A one-dimensional atom ABC with contact forces

The real line holds one particle A of mass 3 and charge −1, one particle B of mass 1 and charge −1 and a fixed centre C of charge 4. H = Σpᵢ²/2mᵢ + Σgᵢⱼδ(xᵢ − xⱼ) over three pairs (ħ = 1), with the charges' products g(AB) = 1, g(AC) = −4 and g(BC) = −4. Is ABC stable, and where is the bottom E of its spectrum?

Decimal bounds, including those on the margin of stability, are rounded outwards (lower ones down, upper ones up). Percentages come from the printed bounds.

A pair of reduced mass μ has the cusp exp(−κ|x|), with κ = −μg: κ(AB) = −1 × 3/4 = −3/4, κ(AC) = 4 × 3 = 12 and κ(BC) = 4 × 1 = 4. So AC is bound at −½ × 12 × 4 = −24 and BC is bound at −½ × 4 × 4 = −8.

Share each particle's kinetic energy equally among its attractive pairs (one for A, one for B), which then have reduced masses μ(AC) = 3 and μ(BC) = 1. Dropping the AB repulsion leaves E ≥ −Σμg²/2 = −32.

Barta: E is at least the least Hψ/ψ of any positive ψ. The product ψ of the three cusps cancels every δ, and decays in each gap at the rate a = Σκ of the pairs spanning it. With vᵢ = −∂ᵢ ln ψ/mᵢ, the three orderings up to reflection have
ordering | a | v | Hψ/ψ = −Σ½mv² | probability
ABC | 45/4, 16 | −15/4, −19/4, 0 | −675/32 − 361/32 = −259/8 | 13/122
ACB | 45/4, 13/4 | −15/4, 0, 13/4 | −675/32 − 169/32 = −211/8 | 32/61
BAC | 13/4, 16 | −13/4, −17/4, 0 | −169/32 − 867/32 = −259/8 | 45/122
The least value, in ABC and BAC, proves E ≥ −259/8 = −32.3750. The probabilities go as 1/Πa, and averaging gives E ≤ −14263/488 ≤ −29.2274.

The v need not be a gradient. Squaring ∂ᵢ + mᵢvᵢ proves E ≥ −max Σ½mv² whenever the separation speeds of two neighbours, before and after their exchange, add up to at least −2g: −2 for AB, 8 for AC and 8 for BC. The centre C keeps v = 0. The optimum rounds to this, with v reversed and negated in mirror images.
ordering | v | Σ½mv²
ABC | −3.54, −4.57, 0 | 29.23985
ACB | −3.95, 0, 3.43 | 29.2862
BAC | −3.08, −4.05, 0 | 29.34695
In ACB, for instance, AC has 3.95 + 4.05 = 8 with CAB and CB has 3.43 + 4.57 = 8 with ABC. Hence E ≥ −29.34695.

For an upper bound, let the rate in a gap depend freely on the two groups that it separates: a = 11.5 for A–BC, 3.3 for B–AC and 15.7 for C–AB.
ordering | probability | v | Σ½mv² | contacts Σga
ABC | 0.1082 | −23/6, −4.2, 0 | 30.86 | 11.5 − 62.8 = −51.3
ACB | 0.5148 | −23/6, 0, 3.3 | 27.49 | −46 − 13.2 = −59.2
BAC | 0.3770 | −3.3, −62/15, 0 | 31.07 | 3.3 − 62.8 = −59.5
The unrounded entries give E ≤ −29.2548, and sums of 3, 8 and 24 such functions give −29.2629, −29.2745 and −29.2775 (0.59 s).

Against E ≤ −29.2775, relative gaps are 9.3% for shared kinetic energy, 11% for Barta and 0.093% for the unrounded v, whose bound is −29.3046 (70 ms). Dropping the AB repulsion lowers that to −32.000. Uncertified, the optimum's multipliers (and the trial state) give probability 0.499 (0.508) to ACB, 0.389 (0.383) to BAC and 0.112 (0.109) to ABC, while ⟨δ⟩ is 2.39 (2.45) for AB, 11.83 (11.84) for AC and 3.42 (3.41) for BC.

Thresholds are −24 for B + AC, −8 for A + BC and 0 for C + AB. So ABC is stable, by at least 5.2775 and at most 5.3046, against B + AC.